A one-dimensional cluster ABCD with contact forces

The real line holds one particle A of mass 1, one particle B of mass 1, one particle C of mass 1 and one particle D of mass 1. H = Σpᵢ²/2mᵢ + Σgᵢⱼδ(xᵢ − xⱼ) over six pairs (ħ = 1), where g(AB) = −3, g(AC) = −1, g(AD) = 1, g(BC) = 1, g(BD) = −2 and g(CD) = −1. Is ABCD stable, and where is the bottom E of its spectrum?

Decimal bounds, including those on the margin of stability, are rounded outwards (lower ones down, upper ones up). Percentages come from the printed bounds.

A pair of reduced mass μ has the cusp exp(−κ|x|), with κ = −μg: κ(AB) = 3 × 1/2 = 3/2, κ(AC) = 1 × 1/2 = 1/2, κ(AD) = −1 × 1/2 = −1/2, κ(BC) = −1 × 1/2 = −1/2, κ(BD) = 2 × 1/2 = 1 and κ(CD) = 1 × 1/2 = 1/2. So AB is bound at −½ × 3/2 × 3 = −9/4, AC is bound at −½ × 1/2 × 1 = −1/4, BD is bound at −½ × 1 × 2 = −1 and CD is bound at −½ × 1/2 × 1 = −1/4.

Hall–Post: the internal kinetic energy is the sum of the pairs' relative ones with weights (mᵢ + mⱼ)/4, and each weight divides that pair's energy. Dropping the AD and BC repulsion leaves E ≥ −(9/4)/(1/2) − (1/4)/(1/2) − 1/(1/2) − (1/4)/(1/2) = −15/2 = −7.5000.

Barta: E is at least the least Hψ/ψ of any positive ψ. The product ψ of the six cusps cancels every δ, and decays in each gap at the rate a = Σκ of the pairs spanning it. With vᵢ = −∂ᵢ ln ψ/mᵢ, the twelve orderings up to reflection have
ordering | a | v | Hψ/ψ = −Σ½mv² | probability
ABCD | 3/2, 1/2, 1 | −3/2, 1, −1/2, 1 | −9/4 | 7/64
ABDC | 3/2, 1/2, 1/2 | −3/2, 1, 0, 1/2 | −7/4 | 7/32
ACBD | 3/2, 1, 1 | −3/2, 1/2, 0, 1 | −7/4 | 7/128
ACDB | 3/2, 1, 2 | −3/2, 1/2, −1, 2 | −15/4 | 7/256
ADBC | 3/2, 7/2, 1/2 | −3/2, −2, 3, 1/2 | −31/4 | 1/32
ADCB | 3/2, 7/2, 2 | −3/2, −2, 3/2, 2 | −25/4 | 1/128
BACD | 2, 1/2, 1 | −2, 3/2, −1/2, 1 | −15/4 | 21/256
BADC | 2, 1/2, 1/2 | −2, 3/2, 0, 1/2 | −13/4 | 21/128
BCAD | 2, 7/2, 1 | −2, −3/2, 5/2, 1 | −27/4 | 3/256
BDAC | 2, 1, 1/2 | −2, 1, 1/2, 1/2 | −11/4 | 21/256
CABD | 1/2, 1, 1 | −1/2, −1/2, 0, 1 | −3/4 | 21/128
CBAD | 1/2, 7/2, 1 | −1/2, −3, 5/2, 1 | −33/4 | 3/64
The least value, in CBAD, proves E ≥ −33/4 = −8.2500. The probabilities go as 1/Πa, and averaging gives E ≤ −355/128 ≤ −2.7734.

The v need not be a gradient. Squaring ∂ᵢ + mᵢvᵢ proves E ≥ −max Σ½mv² whenever the separation speeds of two neighbours, before and after their exchange, add up to at least −2g: 6 for AB, 2 for AC, −2 for AD, −2 for BC, 4 for BD and 2 for CD. The optimum rounds to this, with v reversed and negated in mirror images.
ordering | v | Σ½mv²
ABCD | −1.87, 1.01, −0.51, 1.37 | 3.327
ABDC | −2.2, 0.36, 0.86, 0.98 | 3.3348
ACBD | −2.08, 0.56, 0.08, 1.42 | 3.3314
ACDB | −1.51, 0.26, −0.71, 1.95 | 3.32715
ADBC | −0.65, −1.53, 1.97, 0.2 | 3.34215
ADCB | −0.94, −1.59, 1.38, 1.15 | 3.3193
BACD | −2.04, 1.08, −0.16, 1.14 | 3.3266
BADC | −2.07, 1.37, 0, 0.7 | 3.3259
BCAD | −1.02, −1.37, 1.87, 0.52 | 3.3423
BDAC | −2.2, 1.08, 0.45, 0.68 | 3.33565
CABD | −0.92, −1.56, 0.89, 1.61 | 3.3321
CBAD | −0.26, −1.91, 1.64, 0.52 | 3.33785
In BADC, for instance, BA has 3.44 + 2.56 = 6 with ABDC, AD has −1.37 − 0.63 = −2 with BDAC and DC has 0.7 + 1.3 = 2 with BACD. Hence E ≥ −3.3423.

For an upper bound, let the rate in a gap depend freely on the two groups that it separates: a = 1.7 for A–BCD, 2.1 for B–ACD, 0.69 for C–ABD, 1.2 for D–ABC, 0.95 for AB–CD, 1.6 for AC–BD and 3 for AD–BC.
ordering | probability | v | Σ½mv² | contacts Σga
ABCD | 0.1004 | −1.7, 0.75, −0.25, 1.2 | 2.478 | −5.1 + 0.95 − 1.2 = −5.35
ABDC | 0.1747 | −1.7, 0.75, 0.26, 0.69 | 1.998 | −5.1 − 1.9 − 0.69 = −7.69
ACBD | 0.0596 | −1.7, 0.1, 0.4, 1.2 | 2.250 | −1.7 + 1.6 − 2.4 = −2.5
ACDB | 0.0341 | −1.7, 0.1, −0.5, 2.1 | 3.780 | −1.7 − 1.6 − 4.2 = −7.5
ADBC | 0.0553 | −1.7, −1.3, 2.31, 0.69 | 5.196 | 1.7 − 6 + 0.69 = −3.61
ADCB | 0.0182 | −1.7, −1.3, 0.9, 2.1 | 4.900 | 1.7 − 3 + 2.1 = 0.8
BACD | 0.0813 | −2.1, 1.15, −0.25, 1.2 | 3.618 | −6.3 − 0.95 − 1.2 = −8.45
BADC | 0.1414 | −2.1, 1.15, 0.26, 0.69 | 3.138 | −6.3 + 0.95 − 0.69 = −6.04
BCAD | 0.0257 | −2.1, −0.9, 1.8, 1.2 | 4.950 | 2.1 − 3 + 1.2 = 0.3
BDAC | 0.0840 | −2.1, 0.5, 0.91, 0.69 | 2.982 | −4.2 + 1.6 − 0.69 = −3.29
CABD | 0.1469 | −0.69, −0.91, 0.4, 1.2 | 1.452 | −0.69 − 4.8 − 2.4 = −7.89
CBAD | 0.0784 | −0.69, −2.31, 1.8, 1.2 | 5.246 | 0.69 − 9 + 1.2 = −7.11
The unrounded entries give E ≤ −3.0189, and sums of 3, 8 and 24 such functions give −3.0493, −3.0967 and −3.1126 (0.76 s).

Against E ≤ −3.1126, relative gaps are 141% for Hall–Post, 165% for Barta and 7.1% for the unrounded v, whose bound is −3.3327 (20 ms). Dropping the AD repulsion lowers that to −3.866. Dropping the BC repulsion lowers that to −3.758. Uncertified, the optimum's multipliers (and the trial state) give probability 0.125 (0.161) to ABDC, 0.114 (0.145) to CABD and 0.132 (0.130) to BADC, the trial state's three likeliest orderings, while ⟨δ⟩ is 1.45 (1.44) for AB, 0.48 (0.49) for AC, 0.36 (0.49) for AD, 0.26 (0.35) for BC, 0.97 (0.87) for BD and 0.52 (0.54) for CD.

The same bound on the fragments gives thresholds of at least −2.9889 for C + ABD, −5/2 for AB + CD, at least −2.3120 for D + ABC, −5/4 for AC + BD, at least −1.1183 for A + BCD, at least −0.4445 for B + ACD and 0 for AD + BC. So ABCD is stable, by at least 0.1237, or about 4.0% of |E|.